The fourth electron miniband of a CdZnSe/ZnSe superlattice with seven layers in 20.3 nm

At zero in-plane momentum, an electron's envelope u(z) has H = −(d/dz) p (d/dz) + V, with p = (38.1/m) meV nm² for a relative mass m. These model layers repeat without end:

layer | material | d (nm) | V (meV) | m
1 | ZnSe | 1.5 | 250 | 0.16
2 | Cd0.3Zn0.7Se | 4 | 0 | 0.14
3 | Cd0.15Zn0.85Se | 2 | 120 | 0.15
4 | ZnSe | 0.8 | 250 | 0.16
5 | Cd0.3Zn0.7Se | 5 | 0 | 0.14
6 | ZnSe | 2 | 250 | 0.16
7 | Cd0.3Zn0.7Se | 5 | 0 | 0.14

Enclose miniband 4 for all Bloch vectors, in meV.

All bounds are rounded outwards (lower ones down, upper ones up). Widths, gaps and percentages come from the printed bounds.

A free (Neumann) cut lets u jump, so it can only lower the levels. A hard (Dirichlet) one forces u = 0, and can only raise them. Neither leaves any dependence on the Bloch vector. Cutting all seven interfaces leaves boxes with levels V + p(jπ/d)², from j = 0 if free and j = 1 if hard. Here p ≈ 238.125, 272.14, 254.0, 238.125, 272.14, 238.125, 272.14 and pπ²/d² ≈ 1045, 167.9, 626.7, 3672, 107.4, 587.5, 107.4. Rounded outwards, the free levels start 0, 0, 0, 107, 107 and the hard ones 108, 108, 168, 430, 430.

Cutting through the middles of layers 1, 4 and 6 leaves three wells.

between layers | lowest free levels ≥ | lowest hard levels ≤
1 and 4 | 48.3, 165.3 | 69.1, 255.9
4 and 6 | 33.8, 151.6, 359.4 | 67.8, 270.9
6 and 1 | 40.0, 158.4 | 62.1, 247.9, 555.7

Sorted, these put miniband 4 in [151.6, 247.9] and miniband 5 above 158.4, which doesn't separate them.

Each level is certified by a count. A layer's solution with end values u and w gives ⟨H − E⟩ = a(u² + w²) − 2buw, where q = √(|E − V|/p), a = pq cot qd and b = pq/sin qd (hyperbolic if E < V). Adding these forms gives an exact Schur complement, a cyclic matrix in which neighbouring interfaces couple by −b (the last by +b if u is antiperiodic). So the levels below E number Σ ⌊qd/π⌋, over layers with E > V, plus that matrix's negative pivots (Wittrick–Williams).

By Floquet theory the bottom of miniband 4 is the fourth antiperiodic level. At E = 158.5, with p and q unrounded in the later columns:

layer | E − V | q | qd | a | b
1 | −91.5 | 0.6199 | 0.930 | 202.063 | 137.989
2 | 158.5 | 0.7632 | 3.053 | −2328.767 | 2338.010
3 | 38.5 | 0.3893 | 0.779 | 100.232 | 140.803
4 | −91.5 | 0.6199 | 0.496 | 321.665 | 285.797
5 | 158.5 | 0.7632 | 3.816 | 259.893 | −332.684
6 | −91.5 | 0.6199 | 1.240 | 174.605 | 93.266
7 | 158.5 | 0.7632 | 3.816 | 259.893 | −332.684

From the interface before layer 1, the diagonal is 461.956, −2126.704, −2228.535, 421.897, 581.558, 434.498, 434.498 and the corner entry −332.684. These rounded entries have pivots 462, −2168, 293, 354, 351, 119, 0.10, of the same signs as the exact ones, so the count is 2 + 1 = 3 and the bottom is above 158.5.

The top of miniband 4 is the fourth periodic level. At E = 173.7:

layer | E − V | q | qd | a | b
1 | −76.3 | 0.5661 | 0.849 | 195.18 | 141.17
2 | 173.7 | 0.7989 | 3.196 | 4016.88 | −4022.76
3 | 53.7 | 0.4598 | 0.920 | 89.00 | 146.84
4 | −76.3 | 0.5661 | 0.453 | 317.73 | 287.72
5 | 173.7 | 0.7989 | 3.995 | 189.85 | −288.64
6 | −76.3 | 0.5661 | 1.132 | 166.05 | 96.98
7 | 173.7 | 0.7989 | 3.995 | 189.85 | −288.64

From the interface before layer 1, the diagonal is 385.03, 4212.06, 4105.88, 406.73, 507.58, 355.90, 355.90 and the corner entry 288.64. These rounded entries have pivots 385, 4160, 216, 307, 238, 5.7, −1.6, of the same signs as the exact ones, so the count is 3 + 1 = 4 and the top is below 173.7.

Bisecting on the same count gives the levels for each choice of cut:

cut at | bottom ≥ | top ≤ | excess over the last row's width | time
every interface | 107 | 430 | 2026% | –
every barrier | 151.6 | 247.9 | 534% | 0.6 s
middle of layer 1 only | 158.28 | 173.95 | 3.2% | 0.1 s on average
middle of layer 2 only | 72 | 180 | 611% | –
middle of layer 3 only | 156.9 | 177.7 | 37% | –
middle of layer 4 only | 157.2 | 179.8 | 49% | –
middle of layer 5 only | 66 | 175 | 618% | –
middle of layer 6 only | 158.2 | 176.5 | 20% | –
middle of layer 7 only | 67 | 180 | 644% | –
no cut | 158.50 | 173.69 | – | 0.1 s

The free cut in layer 4 loses about 1.3 at the bottom. Adding γu² just after it and subtracting γu² just before it changes nothing in the uncut crystal, but makes the bound 158.16 at γ = 11, 158.50 at γ = 22 and 156.85 at γ = 44 meV nm. These γ are chosen from the uncut crystal's edge state, as about half, once and twice its p(du/dz)/u ≈ 21.8 there.

With no cut, the bottom is also at most 158.51 and the top at least 173.68, so the width lies in [15.17, 15.19]. Miniband 3 ends in [66.13, 66.14], so the gap below lies in [92.36, 92.38]. Miniband 5 starts in [179.89, 179.90], so the gap above lies in [6.20, 6.22].